Slowest relaxation of a stirred mixture of 3 species

N particles react by
2A ⇌ B + C, k = 1 forward, 3 back
A + B ⇌ 2B, k = 1 forward, 1 back
A + B ⇌ 2C, k = 1 forward, 9 back
A + C ⇌ B + C, k = 1 forward, 1 back
at rates k·nn′/N, or k·n(n − 1)/N for like reactants. Bound the master equation's least nonzero decay rate Δ, over all compositions, as N → ∞.

All bounds are rounded outwards (lower ones down, upper ones up). The percentage width comes from the printed bounds.

Write dp/dt = −Hp/N. Detailed balance holds at A:B:C = 3:3:1, so H is similar to a sum of positive terms hᵢⱼ, one for each pair of particles. Two particles: H = [[2,0,−3], [0,1,−1], [−2,−1,4]] on AA,AC,BC; H = [[2,−2,−18], [−1,2,0], [−1,0,18]] on AB,BB,CC. So a pair term has norm at most 19.063.

Upper bounds. The fractions obey a′ = −2a² − 2ab − ac + b² + 7bc + 9c², b′ = a² + ac − b² − 4bc + 9c², c′ = a² + 2ab − 3bc − 18c². Near an equilibrium, linear observables are eigenfunctions up to an error of order 1/√N, so each nonzero eigenvalue x of the linearized dynamics is at least Δ. Its matrix is minus the Jacobian. For example, by composition A:B:C,
3:3:1 has [[19,−7,−36], [−7,10,−9], [−12,−3,45]]/7, x(7x² − 74x + 141) = 0, so Δ ≤ (37 − √382)/7 ≤ 2.4936.

Lower bounds. H² sums products of pair terms that coincide (≥ 0), share one particle (T) or are disjoint (R ≥ 0). If T + tR ≥ κH for n particles and some fixed t, averaging over the n-subsets of N particles gives T + tR(n − 3)/(N − 3) ≥ κH(N − 2)/(n − 2). For large N the left side is at most H², so Δ ≥ κ/(n − 2). For n = 3, κ is the least generalized eigenvalue away from the zero mode. On the class of connected states on which H acts:
AAA,AAB,AAC,ABB,ABC,ACC,BBB,BBC,BCC,CCC: H = [[6,0,0,0,−3,0,0,0,0,0], [0,6,0,−2,0,−18,0,−6,0,0], [0,0,4,0,−1,0,0,0,−6,0], [0,−2,0,6,0,0,−6,0,−18,0], [−6,0,−2,0,7,0,0,−4,0,−54], [0,−2,0,0,0,20,0,0,−2,0], [0,0,0,−2,0,0,6,0,0,0], [0,−2,0,0,−2,0,0,10,0,0], [0,0,−2,−2,0,−2,0,0,26,0], [0,0,0,0,−1,0,0,0,0,54]], T = [[24,0,0,0,−21,0,0,12,0,162], [0,30,0,−16,9,−108,12,−60,72,0], [0,0,16,12,−6,6,0,4,−144,54], [0,−16,36,34,0,54,−48,12,−216,0], [−42,6,−12,0,82,0,0,−50,12,−2214], [0,−12,2,6,0,94,0,12,−82,0], [0,4,0,−16,0,0,30,0,18,0], [12,−20,4,4,−25,36,0,68,0,54], [0,8,−48,−24,2,−82,6,0,340,0], [6,0,2,0,−41,0,0,2,0,1944]], κ = −4.434
That proves nothing.

Lower bounds on Δ as n grows. Knabe's version uses only the n-particle gap ε and the pair term's norm, and the other columns are κ/(n − 2):
n | largest matrix | gap ε of H ≥ | Knabe (ε − 19.063)/(n − 2) | t = 0 | t = 1 | t = 100 | seconds
3 | 10 | 1.261 | none | fails (≈ −4.4) | fails (≈ −4.4) | fails (≈ −4.4) | 0.01
4 | 15 | 3.513 | none | fails (≈ −1.9) | fails (≈ −1.7) | fails (≈ −0.48) | 0.01
5 | 21 | 6.211 | none | fails (≈ −1.0) | fails (≈ −0.49) | 2.35 | 0.02
7 | 36 | 12.1 | none | fails (≈ −0.17) | 0.684 | 2.452 | 0.02
10 | 66 | 20.34 | 0.159 | 0.432 | 1.43 | 2.473 | 0.04
15 | 136 | 33.16 | 1.08 | 0.888 | 1.89 | 2.482 | 0.08
25 | 351 | 58.27 | 1.70 | 1.24 | 2.18 | 2.4879 | 0.7

So 2.4879 ≤ Δ ≤ 2.4936, a width of 0.23% of the upper bound. A worst state (uncertified) at n = 25, t = 100 has mean composition 43:43:14%, against 43:43:14% for the best equilibrium above.